Is there a bond in the 8kσ state of CH⁶⁺?

An electron in ℝ³ has H = −½Δ − 6/r_A − 1/r_B in atomic units, with A and B fixed R apart. In ξ = (r_A+r_B)/R and η = (r_B−r_A)/R, the level that becomes 8k in the united atom, 8kσ, has axial angular momentum m = 0, no node in ξ and 7 nodes in η. With its energy E(R), does W = E + 6/R have a well, or dip under its limit at infinite R?

Bounds are rounded outwards (lower ones down, upper ones up), with distances after "good to" rounded up. The percentage and the limit on t come from the printed numbers, and are rounded down.

The levels 1sσ, 2pσ, … differ only in η nodes and never cross. At large R the first 7 go to A's n = 1 to 6 and B's n = 1, so 8kσ ends at −18/49 on A, with n = 7 and parabolic numbers n₁ = 0, n₂ = 6. There W ≈ −18/49 + 5/R − 21/(2R²) − 343/(3R³) (uncertified), which repels at long range through the charges 1 and 5 of the fragments.

With E = −2p²/R², 2r_Ar_B(H−E) is the sum of X = −∂(ξ²−1)∂ + p²(ξ²−1) − 7Rξ on ξ > 1 and Y = −∂(1−η²)∂ + p²(1−η²) − 5Rη on |η| < 1. X's lowest eigenvalue α and Y's eighth β grow with p and cancel at the level, so 8kσ lies above a trial energy exactly when α + β > 0 there. On Laguerre and Legendre series, X and Y are diagonal plus a sum of squares. Dropping the squares beyond a cut gives exact floors under α and β, and zeroing the coefficients beyond it gives ceilings. At R = 14, cuts at N Laguerre and L Legendre terms give:
N | L | W ≥ | W ≤ | above −18/49?
2 | 9 | −0.512 | 0.087 | undecided
2 | 11 | −0.373 | −0.025 | undecided
3 | 13 | −0.118 | −0.076 | yes
3 | 15 | −0.093 | −0.086 | yes
4 | 17 | −0.088 | −0.087 | yes

By the virial theorem the product RE falls as R grows, with slope −⟨−½Δ⟩. So a floor under E at R keeps W ≥ −18/49 inwards as far as (RE + 6)/(−18/49). From R = 100:
E(100) ≥ −0.379, so RW ≥ 100×(−0.379) + 6 = −31.9, good to 87.
E(87) ≥ −0.381, so RW ≥ 87×(−0.381) + 6 = −27.147, good to 74.
E(74) ≥ −0.384, so RW ≥ 74×(−0.384) + 6 = −22.416, good to 62.
E(62) ≥ −0.387, so RW ≥ 62×(−0.387) + 6 = −17.994, good to 49.
E(49) ≥ −0.394, so RW ≥ 49×(−0.394) + 6 = −13.306, good to 37.
E(37) ≥ −0.406, so RW ≥ 37×(−0.406) + 6 = −9.022, good to 25.
E(25) ≥ −0.442, so RW ≥ 25×(−0.442) + 6 = −5.05, good to 14.
E(14) ≥ −0.517, so RW ≥ 14×(−0.517) + 6 = −1.238, good to 4.
E(4) ≥ −0.389, so RW ≥ 4×(−0.389) + 6 = 4.444, which isn't negative.
These 9 steps (90 ms) prove W ≥ −18/49 for all R ≤ 100. They exclude neither a well above −18/49 nor one beyond 100. The 5/R alone would allow steps of 5/(18/49) ≈ 13.6; the first is 13, and the shortest but the last 10.

At R = 14, E ≤ −0.5161 lies at least 0.148 under −18/49, which is at least 34.5% of the repulsion 6/14. Multiplying both charges by t and dividing R by t multiplies E by t² and the repulsion by t³, so 8kσ would dip under its limit for t < 0.345.